Glauber dynamics of the Ising ferromagnet on the square lattice with diagonals

Every site of the square lattice with diagonals (each site has 4 axial bonds and 4 diagonal bonds) has a spin + or −. A configuration's weight has a factor 5/4 per axial bond with equal spins and 6/5 per diagonal bond with equal spins. At rate 1 each site is redrawn given the rest. Bound the generator's least nonzero decay rate Δ, for all large periodic systems whose sides are multiples of 6 cells.

All bounds and ranges are rounded outwards (lower limits down, upper ones up). The percentage width comes from the printed bounds.

Dobrushin's bound. A one-site difference between two coupled copies heals at rate 1. It spreads to a neighbour no faster than its influence, the total variation by which it changes that neighbour's law. So Δ ≥ 1 − Σ influence. Throughout, outside neighbours are treated as independent, even if shared or adjacent, which only adds cases. A site's law, as one neighbour (the partner) changes, with one row for each value of its odds:
other neighbours | odds +:− without the partner | P(+) if the partner is +, − | influence (decimals rounded up)
axial bond (largest only):
axial +++, diagonal +−−− | 3125:2304 | 15625/24841, 625/1201 | 0.1087
axial +++, diagonal −−−− | 78125:82944 | 390625/722401, 15625/36361 | 0.1111
axial ++−, diagonal ++−− | 5:4 | 25/41, 1/2 | 9/82
axial ++−, diagonal +−−− | 125:144 | 625/1201, 25/61 | 0.1106
axial +−−, diagonal +++− | 144:125 | 36/61, 576/1201 | 0.1106
axial +−−, diagonal ++−− | 4:5 | 1/2, 16/41 | 9/82
axial −−−, diagonal ++++ | 82944:78125 | 20736/36361, 331776/722401 | 0.1111
axial −−−, diagonal +++− | 2304:3125 | 576/1201, 9216/24841 | 0.1087
diagonal bond (largest only):
axial ++++, diagonal −−− | 78125:55296 | 15625/24841, 390625/722401 | 0.0883
axial +++−, diagonal +−− | 125:96 | 25/41, 625/1201 | 0.0894
axial +++−, diagonal −−− | 3125:3456 | 625/1201, 15625/36361 | 0.0907
axial ++−−, diagonal ++− | 6:5 | 36/61, 1/2 | 11/122
axial ++−−, diagonal +−− | 5:6 | 1/2, 25/61 | 11/122
axial +−−−, diagonal +++ | 3456:3125 | 20736/36361, 576/1201 | 0.0907
axial +−−−, diagonal ++− | 96:125 | 576/1201, 16/41 | 0.0894
axial −−−−, diagonal +++ | 55296:78125 | 331776/722401, 9216/24841 | 0.0883
With the largest influences rounded up, 1 − (4·0.1111 + 4·0.0907) gives Δ ≥ 0.1928.

Pairs. Minus the generator is a sum H of projectors hₓ = 1 − (conditional average over site x), which commute unless adjacent, so H² ≥ H + Σ{h,h′} over bonds. Also {h,h′} ≥ −c(h + h′), with c the two sites' maximal correlation given the rest. The largest distinct values:
bond | their odds without each other | joint weights | c²
axial | 78125:82944, 78125:82944 | [[6103515625,5184000000], [5184000000,6879707136]] | 0.012324
diagonal | 3125:3456, 3125:3456 | [[9765625,9000000], [9000000,11943936]] | 0.00822
So the largest c on each bond equals the largest influence, and this gains nothing on Dobrushin.

Clusters. A semidefinite program shares the products in H² among the bonds and the connected sets of k sites, so that each set's Σb{h,h′} + Σah is ≥ 0 for every boundary. Then Δ ≥ 1 − Σa, summed over the sets that contain a site.
k | shapes | boundary cases | Δ ≥ (each a constant) | Δ ≥ (each a depends on the neighbours) | unknowns in the latter | seconds
2 | 2 | 420 | 0.193 | 0.224 | 80 | 0.2
3 | 4 | 15160 | 0.201 | 0.241 | 512 | 33
Without the positive products of non-neighbours, k = 3 gives 0.239.

Upper bound. Δ ≤ ⟨H²⟩/⟨H⟩ for any test function. Take Σεₓuₓ, with u = 1, −1 on +, − and ε of one sign. With dₓ = hₓuₓ, the ratio is 1 + 2Σ_bonds Re(ε*ε′)⟨dd′⟩/Σ_sites |ε|²⟨d²⟩. Each average lies between its extremes over all boundary conditions of a surrounding patch:
patch | ⟨d²⟩ | ⟨dd′⟩ axial | ⟨dd′⟩ diagonal | Δ ≤
14 sites (0.08 s) | 0.829 to 0.903 | −0.0932 to −0.0802 | −0.0754 to −0.0645 | 0.360
20 sites (0.9 s) | 0.857 to 0.894 | −0.0917 to −0.0842 | −0.0744 to −0.0676 | 0.321
Per cell, the last is 1 + (−4·0.0842 − 4·0.0676)/(0.894). So 0.241 ≤ Δ ≤ 0.321, a width of 25% of the upper bound.